Inner projections for two particles on a 4-sphere, with Rydberg-dressed repulsion

Two spin-½ fermions on the surface of a 4-sphere in ℝ⁵ have H = −½(∇₁² + ∇₂²) + V, with V = 50/(1 + r⁶) along the chord r, for unit radius. E is the second level of symmetry ¹D°, whose states are functions of r times (x₁y₂ − x₂y₁)(z₁ − z₂) + (x₁z₂ − x₂z₁)(y₁ − y₂).

Bounds are rounded outwards (lower ones down, upper ones up). Gaps come from the printed numbers.

Write the state as f(r) times the free state with orbital momenta 1 and 2. On f, H = 7 + K + V, and means ⟨…⟩ have the weight r⁷(4 − r²)² on [0, 2]. Here Krᵏ = ¼k(k + 12) rᵏ − k(k + 6) rᵏ⁻², so Kr² = −16 + 7r² and Kr³ = −27r + (45/4)r³. Its levels are 0, 7, 16, 27, … ⟨Krᵏ⟩ = 0 and ⟨r⟩ = 640/429 give ⟨r²⟩ = 16/7, ⟨r³⟩ = 512/143, ⟨r⁴⟩ = 40/7, ⟨r⁵⟩ = 2048/221, ⟨r⁶⟩ = 320/21, ⟨r⁷⟩ = 8192/323, ⟨r⁸⟩ = 128/3, ⟨r⁹⟩ = 163840/2261, ⟨r¹⁰⟩ = 4096/33, ⟨r¹¹⟩ = 655360/3059 and ⟨r¹²⟩ = 4096/11.

Schwarz's inequality gives V ≥ |g⟩⟨g|/⟨g²/V⟩ for any g. Choosing g = (K − ε)f makes this weaker repulsion solvable: it lifts as many of K's levels above ε as the quadratic form G = ⟨fg⟩ + ⟨g²/V⟩ has negative directions. Try f = 1 − (7/16)r², with Kf = 7 − (49/16)r² and 1/V = (1 + r⁶)/50:
⟨f²⟩ = ⟨1 − (7/8)r² + (49/256)r⁴⟩ = 1 − 2 + 35/32 = 3/32
⟨(1 + r⁶)f²⟩ = ⟨1 − (7/8)r² + (49/256)r⁴ + r⁶ − (7/8)r⁸ + (49/256)r¹⁰⟩ = 4327/2464.
So G = (4327/123200)(ε − 7)² − (3/32)(ε − 7), negative from 7.000 to 9.669. Hence E − 7 ≥ 9.669.

At ε = 13.95, one of two levels must be lifted:
f = 1 − 2.715r² + 1.42r³
g = 29.49 − 38.34r + 18.86925r² − 3.834r³
⟨fg⟩ ≈ −0.72153
⟨g²/V⟩ ≈ 0.72048.
G ≈ −0.00105 < 0, so E − 7 ≥ 13.95. Bazley's projection on 2, 3, 4, 8 and 16 of K's eigenfunctions gives 12.832, 14.236, 14.299, 14.38772 and 14.388117554.

Building f from the first n of 1, r², r³, …, with Rayleigh–Ritz in the same, encloses E − 7. Gaps are relative to V's shift of this level, about 7.39.
n | lower | upper | gap | time
3 | 13.95 | 14.78 | 11% | 10 ms
4 | 14.345 | 14.397 | 0.70% | 20 ms
6 | 14.3841 | 14.3888 | 0.064% | 30 ms
8 | 14.38777 | 14.38817 | 0.0054% | 40 ms
12 | 14.3881149 | 14.3881179 | 4.1×10⁻⁵% | 80 ms
16 | 14.388117549 | 14.388117574 | 3.4×10⁻⁷% | 0.17 s
So, with Bazley's lower bound, 21.388117554 ≤ E ≤ 21.388117574.